Ground-state bootstrap of a soft mode with two components

On the whole of ℝ², with ħ = 1, H = ½(p_x² + p_y²) + V and
  V = 2(x² + y²) + 0.25(x² + y²)² + x²y² + 0.25(x² + y²)³ + 2(x + y) − 0.25x².
Bound the ground energy E₀ on both sides.

Bounds, including derived ones, are rounded outwards (lower ones down, upper ones up). Widths, growth factors and percentages come from the printed numbers, and keep two significant digits.

Expanded, V = 0.25x⁶ + 0.75x⁴y² + 0.75x²y⁴ + 0.25y⁶ + 0.25x⁴ + 1.5x²y² + 0.25y⁴ + 1.75x² + 2y² + 2x + 2y. The partial derivatives of V are
  V_x = 1.5x⁵ + 3x³y² + 1.5xy⁴ + x³ + 3xy² + 3.5x + 2
  V_y = 1.5x⁴y + 3x²y³ + 1.5y⁵ + 3x²y + y³ + 4y + 2
Stationarity, ⟨[H, O]⟩ = 0, gives
  O = xp_x: ⟨p_x²⟩ = 1.5⟨x⁶⟩ + 3⟨x⁴y²⟩ + 1.5⟨x²y⁴⟩ + ⟨x⁴⟩ + 3⟨x²y²⟩ + 3.5⟨x²⟩ + 2⟨x⟩
  O = yp_y: ⟨p_y²⟩ = 1.5⟨x⁴y²⟩ + 3⟨x²y⁴⟩ + 1.5⟨y⁶⟩ + 3⟨x²y²⟩ + ⟨y⁴⟩ + 4⟨y²⟩ + 2⟨y⟩
  O = p_x: 1.5⟨x⁵⟩ + 3⟨x³y²⟩ + 1.5⟨xy⁴⟩ + ⟨x³⟩ + 3⟨xy²⟩ + 3.5⟨x⟩ + 2 = 0
  O = p_y: 1.5⟨x⁴y⟩ + 3⟨x²y³⟩ + 1.5⟨y⁵⟩ + 3⟨x²y⟩ + ⟨y³⟩ + 4⟨y⟩ + 2 = 0
So E₀ = ⟨ε⟩, with ε = x⁶ + 3x⁴y² + 3x²y⁴ + y⁶ + 0.75x⁴ + 4.5x²y² + 0.75y⁴ + 3.5x² + 4y² + 3x + 3y.

Every state has ⟨O†O⟩ ≥ 0, and the ground state also has ⟨O†[H, O]⟩ ≥ 0, as O cannot lower its energy. For O = ∂_x + W, with a polynomial W, these are ⟨P⟩ ≥ 0 and ⟨N⟩ ≥ 0, where
  P = xV_x + W² − W_x, N = ½V_xx − 2WV_x + 0.5|∇W|², and likewise in the other variables.

From below:
  O = ∂_x + 0.823 + 2.15x − 0.047y − 0.108x² − 0.11xy + 0.004y² + 0.305x³ − 0.065x²y + 0.5xy² + 0.144y³: P₁ = 1.593025x⁶ − 0.03965x⁵y + 3.309225x⁴y² + 0.02284x³y³ + 1.73128x²y⁴ + 0.144xy⁵ + 0.020736y⁶ − 0.06588x⁵ − 0.05306x⁴y − 0.09126x³y² − 0.141624x²y³ − 0.02768xy⁴ + 0.001152y⁵ + 2.323164x⁴ − 0.28441x³y + 5.167346x²y² + 0.57132xy³ − 0.01352y⁴ + 0.03763x³ − 0.569838x²y + 0.85054xy² + 0.236648y³ + 7.029732x² − 0.25316xy − 0.491207y² + 5.7549x + 0.032638y − 1.472671
  O = ∂_y + 0.801 + 0.004x + 2.27y − 0.002x² − 0.112xy − 0.114y² + 0.092x³ + 0.461x²y − 0.108xy² + 0.281y³: P₂ = 0.008464x⁶ + 0.084824x⁵y + 1.692649x⁴y² − 0.047872x³y³ + 3.270746x²y⁴ − 0.060696xy⁵ + 1.578961y⁶ − 0.000368x⁵ − 0.022452x⁴y − 0.123808x³y² − 0.08204x²y³ − 0.03832xy⁴ − 0.064068y⁵ + 0.00074x⁴ + 0.421816x³y + 5.105076x²y² − 0.462536xy³ + 2.288736y⁴ + 0.147368x³ + 0.728546x²y − 0.682408xy² − 0.067398y³ − 0.464188x² + 0.054736xy + 8.127272y² + 0.118408x + 5.86454y − 1.628399
  ε − 0.5P₁ − 0.5P₂ = 0.1992555x⁶ − 0.022587x⁵y + 0.499063x⁴y² + 0.012516x³y³ + 0.498987x²y⁴ − 0.041652xy⁵ + 0.2001515y⁶ + 0.033124x⁵ + 0.037756x⁴y + 0.107534x³y² + 0.111832x²y³ + 0.033xy⁴ + 0.031458y⁵ − 0.411952x⁴ − 0.068703x³y − 0.636211x²y² − 0.054392xy³ − 0.387608y⁴ − 0.092499x³ − 0.079354x²y − 0.084066xy² − 0.084625y³ + 0.217228x² + 0.099212xy + 0.1819675y² + 0.063346x + 0.051411y + 1.550535
This is 1.542 plus a sum of squares, whose exact Gram matrix has size 10.
Hence E₀ ≥ 1.542.

From above:
  O = ∂_x + 2.8x + 0.2xy²: N₃ = −0.6x⁶y² − 1.2x⁴y⁴ − 0.6x²y⁶ − 8.4x⁶ − 17.2x⁴y² − 9.6x²y⁴ − 1.85x⁴ − 13.62x²y² + 0.77y⁴ − 0.8xy² − 18.1x² + 2.06y² − 11.2x + 5.67
  O = ∂_y + 0.1x + 3y − 0.2x²y: N₄ = 0.6x⁶y² + 1.2x⁴y⁴ + 0.6x²y⁶ − 0.3x⁵y − 7.8x⁴y² − 0.6x³y³ − 17.6x²y⁴ − 0.3xy⁵ − 9y⁶ + 0.77x⁴ − 0.6x³y − 11.82x²y² − 0.2xy³ − 2.25y⁴ + 0.8x²y + 0.9x² − 0.84xy − 22.5y² − 0.4x − 12y + 6.505
  −ε − 0.2N₃ − 0.2N₄ + 0.15V_x + 0.17V_y = 0.68x⁶ + 0.06x⁵y + 2x⁴y² + 0.12x³y³ + 2.44x²y⁴ + 0.06xy⁵ + 0.8y⁶ + 0.225x⁵ + 0.255x⁴y + 0.45x³y² + 0.51x²y³ + 0.225xy⁴ + 0.255y⁵ − 0.534x⁴ + 0.12x³y + 0.588x²y² + 0.04xy³ − 0.454y⁴ + 0.15x³ + 0.35x²y + 0.61xy² + 0.17y³ − 0.06x² + 0.168xy + 0.088y² − 0.155x + 0.08y − 1.795
This is −1.97 plus a sum of squares, whose exact Gram matrix has size 9.
Hence E₀ ≤ 1.97.

Give weight 1 to x and y and weight 3 to each momentum. Both conditions, for all O up to a total weight, and stationarity, for products of two such O, form a semidefinite program in the moments. Its least and greatest ⟨H⟩ bound E₀, and its duals are checked exactly. The width between the bounds is relative to the zero-point energy, E₀ − min V ≈ 2.53.

constraints | free moments | lower | upper | width | seconds
⟨V⟩ with position moments only | 27 | −0.9486 | none | — | 0.02
weight 3, without ⟨O†[H, O]⟩ ≥ 0 | 24 | 1.546 | none | — | 0.03
weight 3 (12 operators) | 33 | 1.546 | 1.75 | 0.081 | 0.06
weight 4 (21 operators) | 60 | 1.5740 | 1.5805 | 0.0026 | 0.3
weight 5 (33 operators) | 94 | 1.577780 | 1.57794 | 6.3×10⁻⁵ | 1
weight 6 (51 operators) | 126 | 1.5778237 | 1.5778271 | 1.3×10⁻⁶ | 4
weight 7 (75 operators) | 177 | 1.57782490 | 1.57782492 | 7.9×10⁻⁹ | 18

Trial states give E₀ ≤ 1.594 (Hartree product) and E₀ ≤ 1.57782492 (44 oscillator states a variable). The bootstrap's upper bound passes the first at weight 4.

With constraints left out at weight 4, each bound's distance from the opposite end of the best interval, [1.57782490, 1.57782492], grows by the factor in brackets:

restriction | lower | upper
momenta appear in no product | 1.562 (×4.1) | 1.72 (×53)
no O above weight 3 mixes variables | 1.562 (×4.1) | 1.646 (×25)
⟨O†O⟩ only without momenta | 0.54 (×270) | 1.72 (×53)
no O of weight 4 acts on x | 1.555 (×6.0) | 1.71 (×49)
no O of weight 4 acts on y | 1.556 (×5.7) | 1.70 (×46)

The same constraints bound other means. The further columns are uncertified.

mean of | certified at weight 4 | a loose optimum at weight 3, without ⟨O†[H, O]⟩ ≥ 0 | Hartree product state
x | [−0.3113, −0.3094] | −0.31 | −0.30
y | [−0.2894, −0.2877] | −0.29 | −0.28
x² | [0.2845, 0.2866] | 0.29 | 0.28
y² | [0.2662, 0.2681] | 0.27 | 0.26
xy | [0.0791, 0.0806] | 0.080 | 0.086
x⁴ | [0.2105, 0.2163] | 0.23 | 0.20
p_x² | [1.3414, 1.3495] | 1.32 | 1.35

The variance of x is at least 0.187, so the dipole sum rule makes its polarizability at least 4 × 0.187² ≥ 0.139. A Gaussian with variances 0.18 and 0.18, centred at (−0.3, −0.28), gives E₀ ≤ 1.6129, above the best upper bound by 1.4% of the zero-point energy. The harmonic approximation min V + ½Σω, with min V ≈ −0.949 and ω ≈ 1.99, 2.64, gives 1.366, which is provably too low.